Coupled CH₃ and CD₃ tops in isopropyl azide

In isopropyl azide (SMILES CC(C)N=[N+]=[N-]), with the dihedral H–C–N–N near 50°, top 1 is a CH₃ on C and top 2 a CD₃ on C. Let φᵢ be top i's angle from the potential's minimum, right-handed about the bond that points out to it. With pᵢ = −i∂/∂φᵢ, yᵢ = 1 − cos 3φᵢ and sᵢ = sin 3φᵢ, the model on the torus is, in cm⁻¹,

H = 5.42p₁² + 2.71p₂² − 0.02p₁p₂ + 610y₁ + 666y₂ + 75y₁y₂ − 85s₁s₂.

The potential was fitted to MP2/def2-TZVP energies of relaxed structures (rms error 9 cm⁻¹), and the kinetic terms come from the moments of inertia; the rounded numbers define H. Each pᵢ is conserved modulo 3. Let E(σ₁,σ₂) be the lowest level with pᵢ ≡ σᵢ, and bound E(0,0), E(1,0), E(0,1), E(1,1) and E(1,−1) well enough to order them. All claims are about this model, not about experiment.

Bounds, including derived ones and the separated tops' levels, are rounded outwards (lower ones down, upper ones up), unless marked ≈. The percentage comes from the printed numbers.

First separate the tops, using −0.02p₁p₂ ≥ −0.01(p₁² + p₂²), 75y₁y₂ ≥ 0 and −85s₁s₂ ≥ −42.5(s₁² + s₂²). Then H ≥ h₁ + h₂, with h₁ = 5.41p₁² + 610y₁ − 42.5s₁² and h₂ = 2.7p₂² + 666y₂ − 42.5s₂². Plane waves with a bounded tail give their two lowest levels from below: h₁ has 111.285 and 329.828 for σ = 0, and 111.285 and 329.828 for σ = ±1; h₂ has 83.103 and 247.325 for σ = 0, and 83.103 and 247.325 for σ = ±1. The sum of the two tops' lowest levels bounds a sector's lowest level. The smaller sum with one top excited, β, bounds its next level.

In every sector the separable bound is 194.388, and β = 358.61.

Against the upper bound E(0,0) ≤ 207.568720 found below, this is 13.2 too low (6.4% of E(0,0), in 400 ms), whereas the product state closest to the last Ritz vector below gives E(0,0) ≤ 207.92, 0.35 higher. Switching on one coupling at a time (uncertified), −0.02p₁p₂ moves the level by −0.00017 and leaves a slack of 0.27; 75y₁y₂ moves the level by 0.50 and leaves a slack of 0.51; −85s₁s₂ moves the level by −0.37 and leaves a slack of 12.

In waves with pᵢ = σᵢ + 3kᵢ, the diagonal is the kinetic energy plus 1351, and the elements for a step in (p₁, p₂) are −342.5 for ±(3, 0), −370.5 for ±(0, 3), 40 for ±(3, 3) and −2.5 for ±(3, −3). Keep |kᵢ| ≤ M. The Ritz vector's mean and variance, evaluated exactly, go into Temple's inequality with β. In the table it first beats the separable bound at M = 4, where it is 208.266 − 720.36/(358.61 − 208.266) ≈ 203.47 for E(0,0). Differences between sectors are taken before the levels' bounds are rounded.

M | E(0,0) | E(1,0) − E(0,0) | E(0,1) − E(0,0) | E(1,1) − E(1,−1) | time
1 | no bound | no bound | no bound | no bound | 9 ms
2 | [20, 249] | [−238, 231] | [−233, 231] | [−246, 246] | 20 ms
3 | [178, 214] | [−38, 36] | [−37, 36] | [−40, 40] | 30 ms
4 | [203.4, 208.3] | [−5.1, 4.9] | [−6, 5] | [−6, 6] | 50 ms
5 | [207.17, 207.62] | [−0.46, 0.45] | [−0.6, 0.5] | [−0.7, 0.7] | 70 ms
6 | [207.544, 207.572] | [−0.027, 0.027] | [−0.038, 0.028] | [−0.040, 0.040] | 100 ms
7 | [207.5677, 207.5688] | [−0.0011, 0.0011] | [−0.0017, 0.0011] | [−0.0018, 0.0018] | 200 ms
8 | [207.568694, 207.568722] | [−2.2×10⁻⁵, 3.2×10⁻⁵] | [−4.9×10⁻⁵, 2.8×10⁻⁵] | [−5.0×10⁻⁵, 5.0×10⁻⁵] | 200 ms
9 | [207.568719, 207.568720] | [4.35×10⁻⁶, 5.30×10⁻⁶] | [−10×10⁻⁷, 6×10⁻⁷] | [−10×10⁻⁷, 10×10⁻⁷] | 400 ms
10 | [207.568719, 207.568720] | [4.816×10⁻⁶, 4.829×10⁻⁶] | [−1.4×10⁻⁸, 0.7×10⁻⁸] | [−1.4×10⁻⁸, 1.4×10⁻⁸] | 300 ms
11 | [207.568719, 207.568720] | [4.8225×10⁻⁶, 4.8227×10⁻⁶] | [1.5×10⁻¹⁰, 3.6×10⁻¹⁰] | [−1.5×10⁻¹⁰, 1.5×10⁻¹⁰] | 500 ms
12 | [207.568719, 207.568720] | [4.8225×10⁻⁶, 4.8226×10⁻⁶] | [2.938×10⁻¹⁰, 2.953×10⁻¹⁰] | [−1.1×10⁻¹², 1.1×10⁻¹²] | 600 ms
13 | [207.568719, 207.568720] | [4.8225×10⁻⁶, 4.8226×10⁻⁶] | [2.9484×10⁻¹⁰, 2.9486×10⁻¹⁰] | [−6×10⁻¹⁵, 6×10⁻¹⁵] | 900 ms

The sign of E(1,0) − E(0,0) is fixed at M = 9, the sign of E(0,1) − E(0,0) is fixed at M = 11 and the sign of E(1,1) − E(1,−1) stays open. The splitting E(1,0) − E(0,0) is 144.57 to 144.58 kHz. For independent tops the splittings would add; here the mean of E(1,±1) departs from that by an amount in [−8×10⁻¹⁵, 8×10⁻¹⁵].

Gaps and ratios use the printed bounds unless stated. Intermediate decimals and uncertified values are each rounded from full precision. The conclusions use the row M = 13.